At which order in the interaction does each density-matrix bound fail? Boron trichloride (BCl₃), (8e, 8o)

The model geometry is planar D3h, with these bond lengths in Å: each B–Cl 1.74. H is the Coulomb Hamiltonian of 8 electrons in the 8 active orbitals of a ¹A₁ CASSCF/cc-pVDZ solution, with 24 inner orbitals (11 a₁, 2 a₂, 3 b₁, 8 b₂) kept full. The orbitals listed are the canonical Hartree–Fock orbitals of this H. This finite model is defined by its integrals in double precision, and its lower bounds say nothing about the continuum.

Orbitals (C2v labels; main atomic weights; outer means beyond the valence shells):
1 (a₁): σ(B–Cl); Cl2/Cl3 3p 51%, B 2s 28%
2 (b₂): σ(B–Cl2, B–Cl3); Cl2/Cl3 3p 71%, B 2p 27%
3 (a₁): σ(B–Cl1); Cl1 3p 57%, B 2p 21%
4 (b₁): Cl1 3pπ
5 (a₁): σ*(B–Cl); B 2s 47%, Cl2/Cl3 3p 23%, non-valence 15%
6 (b₁): partly outer
7 (b₂): σ*(B–Cl2, B–Cl3); B 2p 44%, Cl2/Cl3 3p 24%, non-valence 21%
8 (a₁): partly outer

The determinant Φ with occupations |22220000⟩ lies at −1403.3237 hartree. E is H's lowest singlet eigenvalue, in millihartree (mEh) from there, and −E will be called the correlation energy. Now let F be Φ's Fock operator and H(λ) = F + λ(H − F), with integrals again in double precision. E(λ) is its lowest singlet eigenvalue minus ⟨Φ|H(λ)|Φ⟩. How do the lower bounds on E(λ)/λ² depend on λ?

Energy bounds are rounded outwards (lower ones down, upper ones up). The gaps and percentages that follow come from the printed numbers.

⟨H⟩ is linear in the one- and two-electron density matrices (the moments), so its minimum under conditions that every state obeys is a lower bound, here certified in interval arithmetic. The minimizing moments are called the optimum. With annihilators a, occupations n = a†a and their total N, ⟨B†B⟩ ≥ 0 for any linear combination B of monomials aa (D), a†a† (Q) or a†a (G). For aaa (T1) or a†aa (T2), the three-electron terms cancel in ⟨B†B + BB†⟩ ≥ 0. The moments are spin-invariant, and obey the sum rules ⟨X(N − 8)⟩ = ⟨XS_z⟩ = 0 for X = 1 or a†a.

The orbital energies are −752, −620, −595, −513, 358, 449, 483, 484 mEh. As λ → 0, E/λ² tends to the MP2 energy. In it, moving electrons i,j → a,b gives −c(x² + y² − xy)/Δ, with the repulsion integrals x = (i,a|j,b) and y = (i,b|j,a), the rise Δ in orbital energies, and c = 1, 2 or 4 orderings of the indices. The largest terms are:
3,4 → 6,8: (3,6|4,8) = 14 and (3,8|4,6) = −53, so −4×(14² + 53² + 14×53)/2041 = −7.3
1,2 → 5,7: (1,5|2,7) = −67 and (1,7|2,5) = −34, so −4×(67² + 34² − 67×34)/2213 = −6.1
1,3 → 5,8: (1,5|3,8) = −58 and (1,8|3,5) = −29, so −4×(58² + 29² − 58×29)/2189 = −4.6
4,4 → 6,6: (4,6|4,6) = 82, so −82²/1924 = −3.5
3,3 → 8,8: (3,8|3,8) = 85, so −85²/2158 = −3.3
2,2 → 7,7: (2,7|2,7) = 83, so −83²/2206 = −3.1
2,3 → 7,8: (2,7|3,8) = 45 and (2,8|3,7) = 12, so −4×(45² + 12² − 45×12)/2182 = −3.0
From unrounded integrals, all terms add up to −47.06 (uncertified).

Bounds on E/λ², from above by the numerically exact full-CI state Ψ, with each gap as a share of that correlation energy. Pauli caps each spin orbital at one electron, and – was not solved.
λ | weight of Φ | upper | D+Pauli | DQ | DG | DQG | DQG+T1 | DQG+T1+T2
1/32 | 0.99998 | −47.342 | −69996 (147752%) | −271 (472%) | −51.47 (8.7%) | −49.75 (5.1%) | −47.688 (0.73%) | –
1/16 | 0.99991 | −47.628 | −35164 (73731%) | −269 (465%) | −51.79 (8.7%) | −50.06 (5.1%) | −47.973 (0.72%) | –
1/8 | 0.9996 | −48.2154 | −17747 (36708%) | −267 (454%) | −52.44 (8.8%) | −50.70 (5.2%) | −48.560 (0.71%) | −48.2158 (0.00083%)
1/4 | 0.9985 | −49.4519 | −9037 (18174%) | −263 (432%) | −53.84 (8.9%) | −52.06 (5.3%) | −49.808 (0.72%) | −49.4536 (0.0034%)
1/2 | 0.9931 | −52.2097 | −4685 (8873%) | −261 (400%) | −57.03 (9.2%) | −55.18 (5.7%) | −52.643 (0.83%) | −52.2205 (0.021%)
1 | 0.965 | −59.2450 | −2532 (4174%) | −299 (405%) | −65.57 (11%) | −63.42 (7.0%) | −60.160 (1.5%) | −59.3287 (0.14%)
2 | 0.710 | −86.316 | −1527 (1669%) | −974 (1028%) | −101.59 (18%) | −96.57 (12%) | −91.26 (5.7%) | −87.587 (1.5%)
−1/2 | 0.9953 | −43.1251 | −7245 (16700%) | −309 (617%) | −46.90 (8.8%) | −45.42 (5.3%) | −43.596 (1.1%) | −43.1295 (0.010%)
−1 | 0.984 | −40.0369 | −3986 (9856%) | −544 (1259%) | −43.71 (9.2%) | −42.43 (6.0%) | −40.768 (1.8%) | −40.0587 (0.054%)
seconds at λ = 1 | – | – | 0.1 | 0.1 | 0.2 | 0.3 | 0.7 | 3.0

If a gap in E goes as λᵖ, then doubling λ multiplies the gap in E/λ² by 2ᵖ⁻².
conditions | λ | p
D+Pauli | 1/32 to 1/16 | 2 + log₂(35116.372/69948.658) = 1.0
DQ | 1/32 to 1/16 | 2 + log₂(221.372/223.658) = 2.0
DG | 1/32 to 1/16 | 2 + log₂(4.162/4.128) = 2.0
DQG | 1/32 to 1/16 | 2 + log₂(2.432/2.408) = 2.0
DQG+T1 | 1/32 to 1/16 | 2 + log₂(0.345/0.346) = 2.0
DQG+T1+T2 | 1/4 to 1/2 | 2 + log₂(0.0108/0.0017) = 4.7
To judge by these couplings: D+Pauli fails already at first order; DQ, DG, DQG and DQG+T1 get the second-order (MP2) term wrong; DQG+T1+T2 has an error that falls much faster than λ².

An eigenvalue is the least value of a condition's mean square over B with coefficients of norm 1. These are uncertified, like the moments below (– if above −10⁻⁵).
λ | 1/8 | 1/4 | 1/2 | 1 | 2 | −1/2 | −1
G at the DQ optimum | −0.018 | −0.069 | −0.26 | −1.2 | −3.0 | −0.25 | −2.9
T1 at the DQG optimum | −0.00005 | −0.00021 | −0.00095 | −0.0048 | −0.041 | −0.00067 | −0.0021
T2 at the DQG optimum | −0.00007 | −0.00031 | −0.0014 | −0.0076 | −0.058 | −0.0013 | −0.0039

At λ = 1/4, the DQ optimum violates G, for example on orbital 4 [Cl1 3pπ]. For B = a†₄↑a₄↓, B†B = (1−n₄↑)n₄↓ = n₄↓ − n₄↑n₄↓ has the rounded mean 0.000 in Ψ, but −0.002 in that optimum.

At λ = 1/4, the DQG optimum violates T1, for example on orbitals 1 [σ(B–Cl)], 2 [σ(B–Cl2, B–Cl3)], 5 [σ*(B–Cl)], 6 [partly outer] and 7 [σ*(B–Cl2, B–Cl3)]. Take B₁ = a₆↓a₅↑a₂↑ and B₂ = a₇↑a₆↓a₁↑ (braces are anticommutators).
rounded mean of | Ψ | DQG
{B₁†, B₁} = n₂↑n₅↑n₆↓ + (1−n₂↑)(1−n₅↑)(1−n₆↓) = 1 − n₂↑ − n₅↑ − n₆↓ + n₂↑n₅↑ + n₂↑n₆↓ + n₅↑n₆↓ | 0.00026 | 0.00033
{B₂†, B₂} = n₁↑n₆↓n₇↑ + (1−n₁↑)(1−n₆↓)(1−n₇↑) | 0.00026 | 0.00004
{B₁†, B₂} = −[n₆↓ + (1−n₆↓)]a†₂↑a†₅↑a₇↑a₁↑ = −a†₂↑a†₅↑a₇↑a₁↑ | −0.00022 | −0.00018
In the last column the cross term's size exceeds the Cauchy–Schwarz limit √(0.00033×0.00004) = 0.00011. For B = B₁ + 2B₂, ⟨B†B + BB†⟩ = 0.00033 + 4×0.00004 − 4×0.00018 = −0.00023, against 0.00042 in Ψ.

At λ = 1/4, the DQG optimum violates T2, for example on orbitals 3 [σ(B–Cl1)], 4 [Cl1 3pπ], 5 [σ*(B–Cl)] and 6 [partly outer]. Take B₁ = a†₆↓a₆↑a₃↑ and B₂ = a†₅↓a₆↑a₄↑.
rounded mean of | Ψ | DQG
{B₁†, B₁} = n₃↑n₆↑(1−n₆↓) + (1−n₃↑)(1−n₆↑)n₆↓ = n₆↓ + n₃↑n₆↑ − n₃↑n₆↓ − n₆↑n₆↓ | 0.00017 | 0.00008
{B₂†, B₂} = n₄↑(1−n₅↓)n₆↑ + (1−n₄↑)n₅↓(1−n₆↑) | 0.00009 | 0.00000
{B₁†, B₂} = −[n₆↑ + (1−n₆↑)]a†₃↑a†₅↓a₆↓a₄↑ = −a†₃↑a†₅↓a₆↓a₄↑ | −0.00006 | −0.00010
In the last column B₂ has a mean square of about zero, which by Cauchy–Schwarz leaves no room for such a cross term. For B = B₁ + B₂, ⟨B†B + BB†⟩ = 0.00008 + 0.00000 − 2×0.00010 = −0.00012, against 0.00014 in Ψ.

At λ = 2, the DQ optimum violates G, for example on orbitals 4 [Cl1 3pπ] and 7 [σ*(B–Cl2, B–Cl3)]. For B = a†₄↑a₇↓, B†B = (1−n₄↑)n₇↓ = n₇↓ − n₄↑n₇↓ has the mean 0.005 in Ψ, but −1.461 in that optimum.

At λ = −1, the DG optimum violates Q, for example on orbitals 2 [σ(B–Cl2, B–Cl3)], 3 [σ(B–Cl1)] and 7 [σ*(B–Cl2, B–Cl3)]. Take B₁ = a†₇↑a†₇↓, B₂ = a†₃↑a†₃↓ and B₃ = a†₂↑a†₂↓.
rounded mean of | Ψ | DG
B₁†B₁ = (1−n₇↑)(1−n₇↓) = 1 − n₇↑ − n₇↓ + n₇↑n₇↓ | 0.9951 | 0.9954
B₂†B₂ = (1−n₃↑)(1−n₃↓) = 1 − n₃↑ − n₃↓ + n₃↑n₃↓ | 0.0020 | 0.0018
B₃†B₃ = (1−n₂↑)(1−n₂↓) = 1 − n₂↑ − n₂↓ + n₂↑n₂↓ | 0.0013 | 0.0010
B₁†B₂ = a₇↓a₇↑a†₃↑a†₃↓ = a†₃↑a†₃↓a₇↓a₇↑ | 0.0055 | 0.0201
B₁†B₃ = a₇↓a₇↑a†₂↑a†₂↓ = a†₂↑a†₂↓a₇↓a₇↑ | 0.0313 | 0.0354
B₂†B₃ = a₃↓a₃↑a†₂↑a†₂↓ = a†₂↑a†₂↓a₃↓a₃↑ | 0.0005 | −0.0006
For B = B₁ − 8B₂ − 15B₃, the last column gives ⟨B†B⟩ = 0.9954 + 64×0.0018 + 225×0.0010 − 16×0.0201 − 30×0.0354 − 240×0.0006 = −0.1920, against 0.5086 in Ψ.

The DQ gap is 38 times the DG gap with repulsion (λ = 1), and 137 times it with attraction (λ = −1).